Choosing N-representability conditions beyond P, Q and G: 11 electrons in 8 orbitals of the radical cation of carbon disulfide with its S1–C–S3 angle at 140°

CS₂⁺, the radical cation of carbon disulfide (SMILES S=C=S, with its heavy atoms numbered from the left), with its S1–C–S3 angle set to 140°. It lies in the yz plane. Bond lengths in Å: S1–C, C–S3 1.56. We keep 11 electrons in 8 localized ROHF/cc-pVDZ orbitals of the doublet, and freeze the other 26. Filled in the mean field: 1 = s(S1), 2 = s(S3), 3 = π(S1–C–S3), 4 = πx(S1–C), 5 = πx(C–S3). Half filled: 6 = p(S1) − p(S3). Empty: 7 = πx*(S1–C–S3), 8 = π*(S1–C–S3).

H = Σ h_pq E_pq + ½ Σ (pq|rs)(E_pq E_rs − δ_qr E_ps), where E_pq = a_p†a_q + b_p†b_q, and a and b annihilate up and down electrons. Our bounds are for this finite model, defined by these rounded integrals, with h_pq = h_qp, (pq|rs) = (qp|rs) = (rs|pq) and all others zero. Repulsion integrals under 10 were replaced by their mean field. All energies are in millihartree.
h11 = −3886, h22 = −3886, h33 = −3871, h44 = −3690, h55 = −3690, h66 = −3597, h77 = −3518, h88 = −3501, h12 = −4, h13 = −42, h16 = −78, h18 = −44, h23 = −42, h26 = 78, h28 = −44, h38 = 72, h45 = −91, h47 = 96, h57 = 96
(11|11) = 576, (11|22) = 146, (11|33) = 285, (11|44) = 429, (11|55) = 179, (11|66) = 321, (11|77) = 287, (11|88) = 292, (22|22) = 576, (22|33) = 285, (22|44) = 179, (22|55) = 429, (22|66) = 321, (22|77) = 287, (22|88) = 292, (33|33) = 401, (33|44) = 328, (33|55) = 328, (33|66) = 325, (33|77) = 378, (33|88) = 394, (44|44) = 443, (44|55) = 229, (44|66) = 306, (44|77) = 348, (44|88) = 325, (55|55) = 443, (55|66) = 306, (55|77) = 348, (55|88) = 325, (66|66) = 339, (66|77) = 298, (66|88) = 317, (77|77) = 447, (77|88) = 395, (88|88) = 413
(13|13) = 18, (14|14) = 68, (16|16) = 48, (17|17) = 25, (18|18) = 29, (23|23) = 18, (25|25) = 68, (26|26) = 48, (27|27) = 25, (28|28) = 29, (34|34) = 11, (35|35) = 11, (36|36) = 88, (37|37) = 11, (38|38) = 95, (45|45) = 13, (46|46) = 12, (47|47) = 75, (56|56) = 12, (57|57) = 75, (68|68) = 75, (78|78) = 17
(11|16) = −18, (11|26) = −17, (11|36) = 110, (11|38) = 32, (11|45) = −13, (11|47) = 95, (11|57) = −49, (11|68) = 112, (22|16) = 17, (22|26) = 18, (22|36) = −110, (22|38) = 32, (22|45) = −13, (22|47) = −49, (22|57) = 95, (22|68) = −112, (33|16) = 14, (33|18) = 12, (33|26) = −14, (33|28) = 12, (33|38) = −65, (33|45) = 24, (33|47) = −42, (33|57) = −42, (44|18) = 10, (44|26) = −15, (44|36) = 80, (44|38) = −18, (44|47) = 41, (44|57) = −64, (44|68) = 70, (55|16) = 15, (55|28) = 10, (55|36) = −80, (55|38) = −18, (55|47) = −64, (55|57) = 41, (55|68) = −70, (66|38) = 20, (77|38) = −86, (77|45) = 35, (77|47) = −69, (77|57) = −69, (88|38) = −82, (88|45) = 26, (88|47) = −49, (88|57) = −49
(13|16) = 28, (13|18) = 22, (14|15) = −11, (14|17) = 40, (16|18) = 35, (23|26) = −28, (23|28) = 22, (24|25) = −11, (25|27) = 40, (26|28) = −35, (36|47) = 39, (36|57) = −39, (36|68) = 75, (38|45) = −26, (38|47) = 51, (38|57) = 51, (45|47) = −23, (45|57) = −23, (47|57) = 15, (47|68) = 39, (57|68) = −39

How cheaply can we bound the energy E of the lowest doublet to within 0.7? The variational 2-RDM (two-electron reduced density matrix) lower bound, or bootstrap, is a semidefinite program. Its unknowns are the one- and two-body moments (expectation values), and it minimizes ⟨H⟩ under conditions that the true state meets. The moments that it finds, the minimizer, need not be those of any state. They can be taken real, and averaged over spin rotations and the changes of orbitals' signs that leave H unchanged. For an open shell, averaging over rotations makes the program smaller but the bound weaker. We start with the sum rules ⟨N⟩ = 11, ⟨E_pq N⟩ = 11⟨E_pq⟩ and ⟨S²⟩ = ¾, and with ⟨O†O⟩ ≥ 0 for every O that removes two electrons (the P condition), adds two (Q) or moves one (G). At each step we try further conditions, going on to larger ones, up to a limit, if none gains much. We shortlist them by their results, and from that list keep the cheapest that meets the target, or else the cheapest that gains at least half as much as the best.

For orbital 1, say, n1 = E11, m1 = 2 − n1, q1 = n1 − 1, S1 is its spin, and z1, s1 and d1 project on zero, single and double occupation. A configuration lists the number of electrons in each orbital. The upper bound comes from a trial state, here the lowest doublet eigenvector, at −25477.41. Its main configurations, with their weights rounded down, are 22222100 90.3%, 22122101 2.4%, 22022102 1.0%, 22121210 0.86%, 22112210 0.86%, 22121111 0.77%. Numbers are computed in floating point unless they are called proved. Proved bounds are rounded outwards. Unproved energies and gains can be off by 1 in their last digit, as we round them so that they add up. Working uses the printed numbers, an expectation value given without working uses the unrounded moments, and a 0 may be a small number rounded.

Step 1. P, Q and G give −25498.51, which leaves a gap of 21.10. We show a few of the moments, rounded, in units of 10⁻³. We mostly pick ones that differ a lot from the trial state's, or that a test below depends on.
moment | meaning | trial state | minimizer
d7 | πx*(S1–C–S3) doubly occupied | 15 | 30
q6 | excess electrons in orbital 6 | 15 | 235
s6 | orbital 6 singly occupied | 973 | 757
m3n8 | holes in π(S1–C–S3) times electrons in π*(S1–C–S3) | 86 | 129
m4n7 | holes in πx(S1–C) times electrons in πx*(S1–C–S3) | 52 | 123
S4·S7 | spin correlation of πx(S1–C) and πx*(S1–C–S3) | −16 | −26
E54 | an electron from πx(S1–C) to πx(C–S3) | −1 | 99
Against the trial state, the minimizer changes the terms of H that move no electrons by +46.2. Among the others, it saves most on moving an electron from πx(S1–C) to πx(C–S3) (−14.6), then a pair from orbital 6 to π*(S1–C–S3) (−7.7), then a pair from π(S1–C–S3) to π*(S1–C–S3) (−6.8).

Erdahl's T1 condition is ⟨O†O + OO†⟩ ≥ 0 for any sum O of products of three annihilators. The three-body terms cancel. T2 is like T1, but for products of a creator followed by two annihilators. The negative eigenvalues of the whole T1 matrix, over spin orbitals, add up to −488 in those units, with most weight on products of the orbitals 457 (17%), 368 (15%), 458 (7%) and 367 (6%). Those of T2 add up to −1893, led by 7†68 (4%), 7†38 (4%), 8†68 (3%) and 8†47 (3%).

To find the numbered tests, we scan thousands of simple inequalities at the minimizer, and pick a few that it breaks, favouring short ones with a large estimated gain. For contrast, we sometimes add one that it meets.

(1) The spin of πx*(S1–C–S3) can't pair fully with πx(S1–C) and πx(C–S3) at once. They have spin j ≤ 1, and its product with a spin ½ is at least −(j + 1)/2. So S7·(S4 + S5) ≥ −s7.
⟨s7 + S4·S7 + S5·S7⟩ = 38 + (−26) + (−26) = −14, which is impossible. The trial state gives 11. Mixing in 14/25 ≈ 56% of the trial state would repair it, so alone it can close at most that much of the gap.

(2) X = m4 + m5 − n7, or 4 less the electrons in πx(S1–C), πx(C–S3) and πx*(S1–C–S3), takes integer values, so X² ≥ X.
⟨X⟩ = ⟨m4 + m5 − n7⟩ = 173 + 173 − 98 = 248
⟨X²⟩ = ⟨m4 + m5 + n7 + 2 z4 + 2 z5 + 2 d7 + 2 m4m5 − 2 m4n7 − 2 m5n7⟩ = 173 + 173 + 98 + 2(17) + 2(17) + 2(30) + 2(52) − 2(123) − 2(123) = 184
⟨½X(X − 1)⟩ = ½(184) − ½(248) = −32, which is impossible. The trial state gives 1.6.

(3) An orbital that is empty or doubly occupied acts as a spin ½ (Anderson's pseudospin), which adding a pair flips. W = ¼[(n2 − 1)(n6 − 1) + (E26² + E62²)] is a product of the pseudospins of s(S3) and orbital 6. It is ¼ or −¾ if neither is singly occupied, and otherwise 0. So W ≤ ¼(1 − s6).
⟨¼(1 − s6) − W⟩ = ⟨¼ − ¼ q6 − ¼ s6 + ¼ m2q6 − ½ E62²⟩ = 250 − ¼(235) − ¼(757) + ¼(3) − ½(1) = 2.25, so it holds. The trial state gives 4.1.

(4) An odd number of electrons in π(S1–C–S3), orbital 6 and π*(S1–C–S3) leaves a net spin. With Y = m3 − q6 − n8 and T = S3 + S6 + S8, Y + 2Tz is odd, so its square is at least 1, and averaging over rotations gives 3Y² + 4T² ≥ 3.
⟨Y²⟩ = ⟨1 + m3 + n8 + 2 z3 − s6 + 2 d8 − 2 m3q6 − 2 m3n8 + 2 q6n8⟩ = 1000 + 77 + 97 + 2(21) − 757 + 2(35) − 2(43) − 2(129) + 2(4) = 193
⟨T²⟩ = ⟨¾ s3 + ¾ s6 + ¾ s8 + 2 S3·S6 + 2 S3·S8 + 2 S6·S8⟩ = ¾(35) + ¾(757) + ¾(27) + 2(−18) + 2(−13) + 2(−27) ≈ 498
⟨3Y² + 4T² − 3⟩ = 3(193) + 4(498) − 3000 = −429, which is impossible. The trial state gives 28.

T2′ extends T2 by letting each of its two squares add its own single annihilators, on any of the same orbitals, to O. Three sets in braces give the orbitals for each of O's three factors. Doublet or quartet limits O to that spin. We can ask that a few orbitals have a positive reduced density matrix, with only the electron numbers and spins that the other orbitals can complete. Its higher moments are new unknowns, shared with any other condition on those orbitals. Three-positivity is ⟨O†O⟩ ≥ 0 for every O with terms of degree one and three, with the three-body moments as new unknowns.
A condition's cost is its number of Lagrange multipliers: one for an equation or inequality, and r(r + 1)/2 for each spin block with r rows, which makes 6304 for P, Q and G. Its least eigenvalue is that of its matrix at the current minimizer, in the moments' units, with a row for each distinct product of operators. Its gain is the rise in the bound when we add it and solve again. A density matrix has a row for each allowed state. Higher moments are chosen to make the least eigenvalue as large as possible, even where kept conditions share them.
To search for good orbitals for a type of condition, we estimate the gains of many choices, solve with up to three of the most promising, and list the best. Other candidates may just take the orbitals of a numbered test. In all we solve with 15 conditions, and list 10.
condition | cost | least eigenvalue | gain
(1) alone | 1 | – | 0.23
(3) alone | 1 | – | 0.00
(4) for every choice of orbitals | 56 | – | 2.51
density matrix of {4,5,7} | 104 | −1.3 | 2.84
doublet T1 on {4,7}{5,7}{3,6,8} | 231 | −22 | 2.63
quartet T2 on {3,4,7,8}†{3,7,8}{6,7,8} | 300 | −16 | 1.45
T1 on {5,8}{6,7}{3,4,8} | 308 | −18 | 2.92
density matrices of all pairs | 420 | −2.0 | 0.57
T2′ on {4,5,7}†{3,6,8}{3,6,8} | 825 | −23 | 4.34
three-positivity on {3,6,8} | 1094 | −12 | 2.77
We keep (4) for every choice of orbitals, and the gap falls to 18.59.

Step 2.
moment | meaning | trial state | minimizer
d7 | πx*(S1–C–S3) doubly occupied | 15 | 30
q6 | excess electrons in orbital 6 | 15 | 211
s6 | orbital 6 singly occupied | 973 | 779
S7·S8 | spin correlation of πx*(S1–C–S3) and π*(S1–C–S3) | 0 | 9
E54 | an electron from πx(S1–C) to πx(C–S3) | −1 | 80

The negative eigenvalues of T1 add up to −424, led by 467 (9%), 567 (9%), 348 (8%) and 358 (8%). Those of T2 add up to −1911, led by 6†38 (4%), 7†38 (4%), 8†67 (3%) and 8†68 (3%).

(5) W = 2 S4·S7 + S5·S7 vanishes unless πx*(S1–C–S3) has an unpaired electron. If only orbital 4 has one too, W ≥ −3/2, and if only 5 has, W ≥ −¾. If both have, W is ¾ in the quartet and −¾ ± ½√3 in the doublets. So, rounding down, W ≥ −(13/8) s7.
⟨(13/8) s7 + 2 S4·S7 + S5·S7⟩ = (13/8)(35) + 2(−27) + (−27) ≈ −24.1, which is impossible. The trial state gives 22. So alone it can close at most 24.1/46.1 ≈ 52% of the gap.

(6) Let T = S4 + S5 + S7, the spin of πx(S1–C), πx(C–S3) and πx*(S1–C–S3), and R = S − T. They must couple to spin ½, so T·S = ½(S² + T² − R²) is 0 if T² = 0, and otherwise has these ranges: T² = ¾, −¼ to ¾; T² = 2, −½ to 1; T² = 15/4, −¾ to 5/4. So T² − T·S ≥ 0.
⟨T·R⟩ = ⟨S1·S4 + S2·S4 + S3·S4 + S4·S6 + S4·S8 + S1·S5 + S2·S5 + S3·S5 + S5·S6 + S5·S8 + S1·S7 + S2·S7 + S3·S7 + S6·S7 + S7·S8⟩ = 0 + 0 + 4 + 3 + 4 + 0 + 0 + 4 + 3 + 4 + 0 + 0 + (−4) + 5 + 9 = 32
With T·S = T² + T·R, ⟨T² − T·S⟩ = ⟨−T·R⟩ = −32, which is impossible. The trial state gives 0.

Braces limit O to some orbitals.
We solve with 13 conditions, and list 9.
condition | cost | least eigenvalue | gain
(6) alone | 1 | – | 1.38
(5) alone | 1 | – | 0.51
(6) for every choice of orbitals | 56 | – | 1.39
quartet T2 on {4,5,7}†{4,6,7}{5,6,7} | 171 | −12 | 1.78
T2 on {4,5,7}†{4,5}{5,7} | 276 | −12 | 1.83
T1 on {4,5}{5,7}{3,6,8} | 276 | −21 | 3.21
(5) for every choice of orbitals | 336 | – | 0.62
T2′ on {4,5,7}†{3,6,8}{3,6,8} | 825 | −14 | 2.06
T1 on {4,5,6,7,8} | 875 | −15 | 1.69
We keep quartet T2 on {4,5,7}†{4,6,7}{5,6,7}, and the gap falls to 16.81.

Step 3.
moment | meaning | trial state | minimizer
d8 | π*(S1–C–S3) doubly occupied | 12 | 32
q6 | excess electrons in orbital 6 | 15 | 173
s6 | orbital 6 singly occupied | 973 | 817
S7·S8 | spin correlation of πx*(S1–C–S3) and π*(S1–C–S3) | 0 | 15
E54 | an electron from πx(S1–C) to πx(C–S3) | −1 | 64

The negative eigenvalues of T1 add up to −291, led by 457 (9%), 458 (6%), 348 (6%) and 358 (6%). Those of T2 add up to −1455, led by 7†38 (4%), 7†68 (3%), 6†38 (3%) and 8†47 (3%).

(7) The spin of πx*(S1–C–S3) can couple to π*(S1–C–S3) only while that holds one electron, and S7·S8 is −¾ in a singlet and ¼ in a triplet. So S7·S8 ≤ ¼ s8.
⟨¼ s8 − S7·S8⟩ = ¼(33) − 15 = −6.75, which is impossible. The trial state gives 11.8. So alone it can close at most 6.75/18.55 ≈ 36% of the gap.

We solve with 27 conditions, and list 12. From a long list like this one we also drop some at random, but never the best of all.
condition | cost | least eigenvalue | gain
(7) alone | 1 | – | 0.13
T1 on {4,5}{5,7}{3,6,8} | 276 | −13 | 1.59
T2′ on {4,5,7} | 606 | −11 | 0.36
T1 on {5,7}{4,5,6,7}{3,5,6,7,8} | 925 | −13 | 2.05
three-positivity on {4,5,7} | 1094 | −11 | 0.88
quartet T2 on {3,6,7,8}†{3,5,6,7,8}{4,5,6,7,8} | 1830 | −10 | 1.70
T1 on {3,4,5,6,7,8} | 2695 | −15 | 3.11
quartet T2 on {3,4,5,6,7,8} | 4095 | −11 | 2.46
T1 on {1,3,4,5,6,7,8} | 6958 | −16 | 3.27
quartet T2 on {1,3,4,5,6,7,8} | 10878 | −11 | 2.90
all of T1 | 15792 | −16 | 3.49
quartet T2 | 25200 | −11 | 3.42
We keep T1 on {5,7}{4,5,6,7}{3,5,6,7,8}, and the gap falls to 14.76.

Step 4.
moment | meaning | trial state | minimizer
q6 | excess electrons in orbital 6 | 15 | 106
s6 | orbital 6 singly occupied | 973 | 888
m3n8 | holes in π(S1–C–S3) times electrons in π*(S1–C–S3) | 86 | 131
S3·S8 | spin correlation of π(S1–C–S3) and π*(S1–C–S3) | −6 | −13
E83² | a pair from π(S1–C–S3) to π*(S1–C–S3) | −198 | −284
Against the trial state, the minimizer changes the terms of H that move no electrons by +25.5. Among the others, it saves most on moving a pair from π(S1–C–S3) to π*(S1–C–S3) (−8.2), then an electron from πx(S1–C) to πx(C–S3) (−5.7), then two electrons from πx(S1–C) and orbital 6 to πx*(S1–C–S3) and π*(S1–C–S3) (−4.5).

The negative eigenvalues of T1 add up to −91, led by 378 (26%), 388 (11%), 358 (5%) and 348 (5%). Those of T2 add up to −808, led by 6†38 (5%), 3†36 (3%), 3†37 (3%) and 6†37 (3%).

(8) An odd number of electrons in s(S3), π(S1–C–S3), orbital 6 and π*(S1–C–S3) leaves a net spin. With Y = m2 + m3 − q6 − n8 and T = S2 + S3 + S6 + S8, Y + 2Tz is odd, so 3Y² + 4T² ≥ 3.
⟨Y²⟩ = ⟨1 + m2 + m3 + n8 + 2 z2 + 2 z3 − s6 + 2 d8 + 2 m2m3 − 2 m2q6 − 2 m2n8 − 2 m3q6 − 2 m3n8 + 2 q6n8⟩ = 1000 + 6 + 78 + 97 + 2(3) + 2(22) − 888 + 2(29) + 2(4) − 2(5) − 2(10) − 2(28) − 2(131) + 2(29) = 119
⟨T²⟩ = ⟨¾ s2 + ¾ s3 + ¾ s6 + ¾ s8 + 2 S2·S3 + 2 S2·S6 + 2 S2·S8 + 2 S3·S6 + 2 S3·S8 + 2 S6·S8⟩ = ¾(1) + ¾(33) + ¾(888) + ¾(38) + 2(0) + 2(0) + 2(0) + 2(−9) + 2(−13) + 2(−12) = 652
⟨3Y² + 4T² − 3⟩ = 3(119) + 4(652) − 3000 = −35, which is impossible. The trial state gives 17.7. So alone it can close at most 35/52.7 ≈ 66% of the gap.

We solve with 6 conditions, and list 5.
condition | cost | least eigenvalue | gain
(8) alone | 1 | – | 0.10
three-positivity on {2,3,6,8} | 5732 | −3.9 | 0.88
quartet T2 on {1,2,3,4,6,7,8}†{1,4,5,6,7,8}{3,4,5,6,7,8} | 10878 | −5.5 | 1.10
T1 on {3,4,5,6,7,8}{3,4,5,6,7,8}{1,2,4,5,6,7,8} | 11428 | −7.9 | 1.23
all of T1 | 15792 | −8.0 | 1.44
We keep three-positivity on {2,3,6,8}, and the gap falls to 13.88.

Step 5. The unit is now 10⁻⁴.
moment | meaning | trial state | minimizer
q6 | excess electrons in orbital 6 | 148 | 1025
s6 | orbital 6 singly occupied | 9730 | 8933
m3n8 | holes in π(S1–C–S3) times electrons in π*(S1–C–S3) | 861 | 1217
S3·S8 | spin correlation of π(S1–C–S3) and π*(S1–C–S3) | −58 | −119
E83² | a pair from π(S1–C–S3) to π*(S1–C–S3) | −1976 | −2684

The negative eigenvalues of T1 add up to −581, led by 378 (18%), 388 (7%), 477 (7%) and 457 (5%). Those of T2 add up to −6460, led by 6†38 (4%), 6†37 (3%), 3†37 (2%) and 5†47 (2%).

(9) An odd number of electrons in s(S1), π(S1–C–S3), orbital 6 and π*(S1–C–S3) leaves a net spin. With Y = m1 + m3 − q6 − n8 and T = S1 + S3 + S6 + S8, Y + 2Tz is odd, so 3Y² + 4T² ≥ 3.
⟨Y²⟩ = ⟨1 + m1 + m3 + n8 + 2 z1 + 2 z3 − s6 + 2 d8 + 2 m1m3 − 2 m1q6 − 2 m1n8 − 2 m3q6 − 2 m3n8 + 2 q6n8⟩ = 10000 + 59 + 807 + 935 + 2(26) + 2(203) − 8933 + 2(236) + 2(38) − 2(52) − 2(100) − 2(240) − 2(1217) + 2(196) = 1048
⟨T²⟩ = ⟨¾ s1 + ¾ s3 + ¾ s6 + ¾ s8 + 2 S1·S3 + 2 S1·S6 + 2 S1·S8 + 2 S3·S6 + 2 S3·S8 + 2 S6·S8⟩ = ¾(8) + ¾(401) + ¾(8933) + ¾(463) + 2(−5) + 2(−2) + 2(−1) + 2(−119) + 2(−119) + 2(−122) ≈ 6618
⟨3Y² + 4T² − 3⟩ = 3(1048) + 4(6618) − 30000 = −384, which is impossible. The trial state gives 177.

condition | cost | least eigenvalue | gain
density matrix of {1,3,6,8} | 847 | −0.61 | 0.70
T2 on {3,4,5,6,7}†{3,4,5,8}{3,4,5,7,8} | 8535 | −93 | 1.61
doublet T1 | 14196 | −66 | 1.02
all of T1 | 15792 | −66 | 1.07
We keep T2 on {3,4,5,6,7}†{3,4,5,8}{3,4,5,7,8}, and the gap falls to 12.27.

Step 6. The unit is now 10⁻³.
moment | meaning | trial state | minimizer
m5 | holes in πx(C–S3) | 37 | 104
q6 | excess electrons in orbital 6 | 15 | 105
s6 | orbital 6 singly occupied | 973 | 889
E54 | an electron from πx(S1–C) to πx(C–S3) | −1 | 41
E75E86 | electrons from πx(C–S3) to πx*(S1–C–S3) and from orbital 6 to π*(S1–C–S3) | 72 | 135

The negative eigenvalues of T1 add up to −42, led by 178 (25%), 378 (11%), 188 (8%) and 278 (6%). Those of T2 add up to −367, led by 6†37 (3%), 6†38 (2%), 5†47 (2%) and 4†57 (2%).

We solve with 6 conditions, and list 5.
condition | cost | least eigenvalue | gain
density matrices of all pairs | 420 | −0.26 | 0.01
T1 on {1,3,4,5,6,7,8} | 6958 | −5.4 | 0.55
quartet T2 on {1,2,3,4,6,8}†{1,3,4,5,6,7,8}{2,3,4,5,6,7,8} | 14196 | −3.3 | 0.67
all of T1 | 15792 | −5.5 | 0.71
T2′ on {3,4,5,6,7,8} | 30201 | −22 | 7.84
We keep T2′ on {3,4,5,6,7,8}, and the gap falls to 4.43.

In one more step we solve with 3 conditions, but the one that we would keep narrows the gap by only 6%. We stop without it.

These six additions cost 45620, and fall short of the target. Leaving out each addition in turn would lose 0.00, 0.00, 0.00, 0.27, 0.00 and 7.84. For comparison, P, Q and G would leave 13.48 with all of T1 at a cost of 15792, or 2.40 with all of T2′ at a cost of 164856.

For the member of the multiplet with Sz = S, which S₊ annihilates, instead of the average over rotations, P, Q and G alone would cost 18200 and leave an energy gap of 10.39.

For the conditions that we kept, the Lagrange multipliers write H as a constant plus terms with nonnegative expectation values (a sum-of-squares certificate, too long to print). Rounding them and the trial state, checking in exact arithmetic and rounding the result outwards proves −25481.85 ≤ E ≤ −25477.40.
Evaluating the certificate in the trial state shows where the remaining gap is, rounded so as to add up: 0.06 in P, 0.68 in Q, 1.32 in G, 0.01 in T1 on {5,7}{4,5,6,7}{3,5,6,7,8}, 0.17 in three-positivity on {2,3,6,8} and 2.19 in T2′ on {3,4,5,6,7,8}. The other conditions have under 0.01 each.